Envelope bounds from Coulomb and oscillator tangents

(a) A particle in three dimensions has H = −∇² + V with V = 4 ln(r + 1) − 1/(2(r + 1)) (ħ²/2m = 1). E(n, ℓ) is the level with n radial nodes and angular momentum ℓ. Enclose E(0, 0), E(0, 1) and E(2, 1).
(b) As in (a), with V = 4 ln(r + 1) − 8/(r + 1).

Bounds are rounded outwards (lower ones down, upper ones up). Percentage gaps come from the rounded numbers as printed.

(a) Here V′ = 4/(r + 1) + 1/(2(r + 1)²), and
  (r²V′)′ = r/(r + 1)³ + 4r(r + 2)/(r + 1)² ≥ 0
  (V′/r)′ = −(3r + 1)/(2r²(r + 1)³) − 4(2r + 1)/(r²(r + 1)²) ≤ 0
So V is convex in −1/r and concave in r². It lies above each tangent A − Z/r, with levels A − Z²/(2n + 2ℓ + 2)², and below each tangent B + ω²r², with levels B + ω(4n + 2ℓ + 3).

E(0, 0). The best Coulomb contact solves r³V′ = 2, near r = 0.976. At r = 1, Z = r²V′ = 17/8 and A = V + rV′ = 15/8 + 4 ln 2, so E ≥ 15/8 + 4 ln 2 − (17/16)² = 191/256 + 4 ln 2 > 3.51. For the oscillator r³V′ = 9/2 near 1.36. At r = 3/2, ω² = V′/(2r) = 14/25 and B = V − rV′/2 = 4 ln(5/2) − 73/50, so E ≤ 4 ln(5/2) − 73/50 + 3√(14/25) < 4.46.

E(0, 1). The best Coulomb contact solves r³V′ = 8, near r = 1.74. At r = 5/3, Z = r²V′ = 1675/384 and A = V + rV′ = 311/128 + 4 ln(8/3), so E ≥ 311/128 + 4 ln(8/3) − (1675/1536)² > 5.16. For the oscillator r³V′ = 25/2 near 2.11. At r = 2, ω² = V′/(2r) = 25/72 and B = V − rV′/2 = 4 ln 3 − 14/9, so E ≤ 4 ln 3 − 14/9 + 5√(25/72) < 5.79.

E(2, 1). The best Coulomb contact solves r³V′ = 32, near r = 3.19. At r = 3, Z = r²V′ = 297/32 and A = V + rV′ = 95/32 + 4 ln 4, so E ≥ 95/32 + 4 ln 4 − (297/256)² > 7.16. For the oscillator r³V′ = 169/2 near 4.98. At r = 5, ω² = V′/(2r) = 49/720 and B = V − rV′/2 = 4 ln 6 − 257/144, so E ≤ 4 ln 6 − 257/144 + 13√(49/720) < 8.78.

The bounds, and their gap as a share of the state's kinetic energy, are
level | lower | upper | numerical (uncertified) | kinetic energy (uncertified) | gap
E(0, 0) | 3.51 | 4.46 | 4.089 | 1.13 | 84%
E(0, 1) | 5.16 | 5.79 | 5.512 | 1.36 | 46%
E(2, 1) | 7.16 | 8.78 | 8.139 | 1.61 | 101%

(b) Here V′ = 4/(r + 1) + 8/(r + 1)², and
  (r²V′)′ = 16r/(r + 1)³ + 4r(r + 2)/(r + 1)² ≥ 0
  (V′/r)′ = −8(3r + 1)/(r²(r + 1)³) − 4(2r + 1)/(r²(r + 1)²) ≤ 0
So V is convex in −1/r and concave in r².

E(0, 0). The best Coulomb contact solves r³V′ = 2, near r = 0.740. At r = 3/4, Z = r²V′ = 135/49 and A = V + rV′ = 4 ln(7/4) − 44/49, so E ≥ 4 ln(7/4) − 44/49 − (135/98)² > −0.56. For the oscillator r³V′ = 9/2 near 1.05. At r = 1, ω² = V′/(2r) = 2 and B = V − rV′/2 = 4 ln 2 − 6, so E ≤ 4 ln 2 − 6 + 3√2 < 1.02.

E(0, 1). The best Coulomb contact solves r³V′ = 8, near r = 1.37. At r = 4/3, Z = r²V′ = 832/147 and A = V + rV′ = 40/49 + 4 ln(7/3), so E ≥ 40/49 + 4 ln(7/3) − (208/147)² > 2.20. For the oscillator r³V′ = 25/2 near 1.69. At r = 5/3, ω² = V′/(2r) = 63/80 and B = V − rV′/2 = 4 ln(8/3) − 83/16, so E ≤ 4 ln(8/3) − 83/16 + 5√(63/80) < 3.18.

E(2, 1). The best Coulomb contact solves r³V′ = 32, near r = 2.67. At r = 3, Z = r²V′ = 27/2 and A = V + rV′ = 5/2 + 4 ln 4, so E ≥ 5/2 + 4 ln 4 − (27/16)² = 4 ln 4 − 89/256 > 5.19. For the oscillator r³V′ = 169/2 near 4.35. At r = 4, ω² = V′/(2r) = 7/50 and B = V − rV′/2 = 4 ln 5 − 96/25, so E ≤ 4 ln 5 − 96/25 + 13√(7/50) < 7.47.

The bounds, and their gap as a share of the state's kinetic energy, are
level | lower | upper | numerical (uncertified) | kinetic energy (uncertified) | gap
E(0, 0) | −0.56 | 1.02 | 0.354 | 1.89 | 84%
E(0, 1) | 2.20 | 3.18 | 2.694 | 2.13 | 46%
E(2, 1) | 5.19 | 7.47 | 6.457 | 2.19 | 104%